Quantum bond vibrations in a C₁₆H₁₂ skeleton with one four-membered ring, one five-membered ring and one seven-membered ring

In a Su–Schrieffer–Heeger model without Coulomb terms, 16 π electrons in all, each of spin ½, move on 16 carbon atoms, bonded along 1–2–3–4–5–6–7–8–9–10–11–12–13–14, 3–9, 4–16–15–5, 8–12. The one-electron matrix h has −t on each of the 18 bonds, and each t is the coordinate of its own untruncated oscillator, with the potential (t − 1)²/κ and the quantum ω. In units of an unstrained bond's hopping, κ = 0.5 and ω = 0.1. Enclose the ground energy E, counted from the free oscillators' zero-point energy.

Bounds are rounded outwards (lower ones down, upper ones up), and both terms of a bond's energy are rounded so as to lower it. The tables' gaps come from the printed numbers.

At t = 1, det(x + h) = x¹⁶ − 18x¹⁴ + 125x¹² − 2x¹¹ − 427x¹⁰ + 18x⁹ + 762x⁸ − 54x⁷ − 698x⁶ + 70x⁵ + 297x⁴ − 38x³ − 46x² + 6x + 1. The occupied Hückel levels are −2.508, −2.160, −1.683, −1.362, −1.161, −0.740, −0.535, −0.262, which before rounding give −20.820. A Lewis structure that doubles 1–2, 3–9, 4–16, 5–15, 6–7, 8–12, 10–11, 13–14, at t = 1.5, gives E ≤ −8·2.5 = −20.

At any geometry the electrons' energy is at least −tr|X|, with X = h − μ, and tr|X| ≤ tr(A + XA⁻¹X)/2 for every matrix A > 0. That is quadratic in the t's, so H lies above a set of softened harmonic oscillators. For μ = 0 and a diagonal A, each atom adds −A/2. A bond gains −ct², with c the mean of 1/A on its two atoms, and its ground energy is −c/(1 − κc) + (ω/2)(√(1 − κc) − 1).
A = 2, as in McClelland's bound, gives E ≥ −16·1 − 18(0.6667 + 0.0067) = −28.1212. Better, take A = 1.4 on the two atoms with one bond, 1.9 on the eight atoms with two bonds and 2.3 on the six atoms with three bonds:
two bonds of type 1–2: c = 165/266, 1 − κc = 367/532, energy −0.8992 − 0.0085
three bonds of type 2–2: c = 10/19, 1 − κc = 14/19, energy −0.7143 − 0.0071
eight bonds of type 2–3: c = 210/437, 1 − κc = 332/437, energy −0.6326 − 0.0065
five bonds of type 3–3: c = 10/23, 1 − κc = 18/23, energy −0.5556 − 0.0058
So E ≥ −(2·1.4 + 8·1.9 + 6·2.3)/2 − 2·0.9077 − 3·0.7214 − 8·0.6391 − 5·0.5614 = −27.7994.

From above, relaxing the bonds to t = 1 + κp, with p the bond order, moves the levels to −3.17, −2.73, −2.17, −1.80, −1.59, −1.02, −0.81, −0.45, at an elastic cost of 3.357. From the unrounded levels, that determinant gives E ≤ −24.124, and mixing in states with one phonon and one electron–hole pair gives E ≤ −24.174 (30 ms). The unrounded levels' HOMO–LUMO gap goes from 0.363 to 0.702. The tables give upper minus lower bound relative to the upper bound's gain over Hückel, here 3.354. The choice A = |X|, with μ at the Fermi level, makes the inequality exact at one geometry. At the relaxed one its diagonal is 1.35, 1.80, 1.96, 1.81, 1.84, 1.72, 1.64, 1.96, 1.94, 1.66, 1.67, 1.93, 1.80, 1.32, 1.54, 1.55. The first two rows are worked above, and each later bound is a separate certificate with a full matrix A.
A | E ≥ | gap
a number | −28.1212 | 118%
by number of bonds | −27.7994 | 108%
|X| with every t ≈ 1.29 | no bound: the oscillators are unstable | undefined
|X| at the relaxed geometry | −24.375 | 6.0%
optimized (50 ms) | −24.366 | 5.7%

At the relaxed geometry the comparison potential touches the true one and is convex, so for classical nuclei that geometry is the global minimum (to 10⁻⁶ in energy). The optimized A leaves frequencies of 0.41 to 0.89 times ω. Against the determinant it loses 0.242, 3.5% of that in the potential's minimum and 96.5% in zero-point energy, while the phonon admixture gains 0.050. Uncertified:
bonds | Hückel p | relaxed t | mean t in the lower bound
1–2 | 0.89 | 1.46 | 1.46
2–3 | 0.44 | 1.19 | 1.19
3–4 | 0.67 | 1.35 | 1.34
3–9 | 0.45 | 1.22 | 1.23
4–5 | 0.43 | 1.23 | 1.21
4–16, 5–15 | 0.34 | 1.13 | 1.15
5–6 | 0.68 | 1.36 | 1.35
6–7 | 0.60 | 1.29 | 1.29
7–8 | 0.63 | 1.33 | 1.32
8–9 | 0.46 | 1.21 | 1.21
8–12 | 0.47 | 1.24 | 1.24
9–10, 11–12 | 0.64 | 1.33 | 1.32
10–11 | 0.62 | 1.30 | 1.31
12–13 | 0.45 | 1.20 | 1.20
13–14 | 0.88 | 1.46 | 1.45
15–16 | 0.78 | 1.44 | 1.41

one change | range of relaxed t | E ≥, relaxed A | E ≥, optimized A | E ≤ | gap
ω = 0.03 | as above | −24.200 | −24.199 | −24.140 | 1.8%
ω = 0.3 | as above | −24.876 | −24.805 | −24.257 | 16%
ω = 0.5 | as above | −25.377 | −25.208 | −24.325 | 25%
ω = 1 | as above | −26.628 | −26.122 | −24.459 | 46%
κ = 0.1 | 1.03 to 1.09 | −21.534 | −21.533 | −21.485 | 7.2%
κ = 0.2 | 1.06 to 1.18 | −22.245 | −22.242 | −22.152 | 6.8%
κ = 0.3 | 1.09 to 1.27 | −22.955 | −22.950 | −22.823 | 6.3%
κ = 1.2 | 1.25 to 2.14 | unstable | −29.364 | −28.989 | 4.6%
κ = 1.5 | 1.31 to 2.43 | unstable | −31.541 | −31.100 | 4.3%